Temple's bound by hand for the lowest Pᵉ level of charges −3, −1, +7 with masses 8, 1, ∞

Particles 1, 2 and 3 have charges −3, −1, +7 and masses 8, 1, ∞, and move in continuous space. With ħ = 1,
H = p₁²/16 + p₂²/2 − 21/r₁ − 7/r₂ + 3/r₁₂,
where r₁ and r₂ are measured from particle 3.
The Pᵉ sector has L = 1 and even parity. It has no s orbitals, so its continuum starts at E∞ = −441, the 2p energy of the pair (1, 3). Enclose its lowest level E₁ with a single exponential, relative to the binding energy B = E∞ − E₁.

Bounds are rounded outwards (lower ones down, upper ones up). Gaps and the final percentages come from the printed numbers.

The next level. Removing the positive term 3/r₁₂ lowers the first levels to −447.125 (2p2p), −443.722… (2p3p), −442.531… (2p4p) and −441.98 (2p5p). On 2p2p, 2p3p and 2p4p, r₁₂ has the matrix D ≈ [0.7150, −0.2526, −0.1057; −0.2526, 1.786, −0.5372; −0.1057, −0.5372, 3.286], and by Cauchy–Schwarz 1/r₁₂ is at least the operator that is D⁻¹ on them and 0 elsewhere (Bazley's projection). Adding 3D⁻¹ to their energies gives [−442.639, 0.713, 0.261; 0.713, −441.842, 0.330; 0.261, 0.330, −441.556], with eigenvalues −443.060, −441.910 and −441.067. 2p5p and the higher states stay put, so, rounding down, E₂ ≥ −441.98. With no level in between, (H − E₁)(H + 441.98) ≥ 0, which is Temple's E₁ ≥ ⟨H⟩ − σ²/(−441.98 − ⟨H⟩) for a state with ⟨H⟩ < −441.98 and variance σ².

An uncorrelated function. Take φ = A exp(−84r₁ − 2r₂), with wⱼ = xⱼ + iyⱼ, A = w₁z₂ − z₁w₂ and θᵢ the angle at particle i:
Hφ/φ = −443 − 3/r₂ + 3/r₁₂.
Here ⟨1/r₂⟩ = 1 and ⟨1/r₁₂⟩ ≈ 0.9994349, so ⟨H⟩ ≈ −443.000000 − 3.000000 + 2.998305 = −443.001695, which rounds up to −443.0016. Also ⟨1/r₁₂²⟩ ≈ 1.331094, ⟨1/r₂²⟩ = 4/3 and ⟨1/(r₂r₁₂)⟩ ≈ 1.331216. The covariances of 1/r₂ and 1/r₁₂ are
[0.333333, 0.331781; 0.331781, 0.332224].
Weighted by the coefficients in Hφ/φ, the diagonal gives 3.00000 + 2.99002 and the cross terms −5.97206, so σ² ≈ 0.0180. Subtracting 0.0180/1.0216 gives −443.0193 ≤ E₁ ≤ −443.0016.

For scale, a separate calculation with 111 Hylleraas terms gives −443.0017481 ≤ E₁ ≤ −443.0017456, whose upper end gives B ≈ 2.00. These are several choices of exp(−αr₁ − βr₂ + γr₁₂), some tuned on a coarse grid:
choice | α, β, γ | E₁ ≤ | σ² | E₁ ≥ | gap/B
hydrogenic | 84, 3.5, 0 | −441.8840 | 9.10 | none, as ⟨H⟩ > −441.98 | –
tuned for ⟨H⟩ at γ = 0 | 84, 2, 0 | −443.0016 | 0.0180 | −443.0193 | 0.0089
tuned for Temple at γ = 0 | 84, 2, 0 | −443.0016 | 0.0180 | −443.0193 | 0.0089
tuned for ⟨H⟩ | 84, 2, 0 | −443.0016 | 0.0180 | −443.0193 | 0.0089
tuned for Temple | 84, 2, 0 | −443.0016 | 0.0180 | −443.0193 | 0.0089
exact cusps | 84, 3.5, 4/3 | −442.8784 | 39.1 | −486.5 | 22

One more term, ψ = (1 + t f) A exp(−84r₁ − 2r₂), with t chosen for the lower bound:
f | t | E₁ ≤ | σ² | E₁ ≥ | gap/B
r₁₂ | 0.012 | −443.0016 | 0.01493 | −443.0163 | 0.0074
r₁₂² | 0.0024 | −443.00166 | 0.01701 | −443.0184 | 0.0084
r₁r₂ cos θ₃ | −0.0045 | −443.00169 | 0.0171 | −443.0185 | 0.0084
r₂² | 0.024 | −442.9996 | 0.0194 | −443.0187 | 0.0096
(r₁₂ − r₂) | 0.012 | −443.0017 | 0.0149 | −443.0163 | 0.0073
The table leaves out f = (r₁ − r₂)², r₁r₂, r₁ and r₂, each of which removes under 3% of the lower bound's error. For f = r₁₂, in Lehmann's form, E₁ ≥ −441.98 + ‖(H + 441.98)ψ‖²/⟨ψ|H + 441.98|ψ⟩ ≈ −441.98 − (1.0618 + 2.1145t + 24.164t²)/(1.0217 + 2.5543t + 1.3530t²), which at t = 0.012 is at least −443.0163.

Measured from −443.0017456, that function's upper bound is 0.0073% of B higher and its lower bound 0.73% lower, against 210% without repulsion. Bazley's small matrix itself gives E₁ ≥ −443.06, which is 2.9% lower.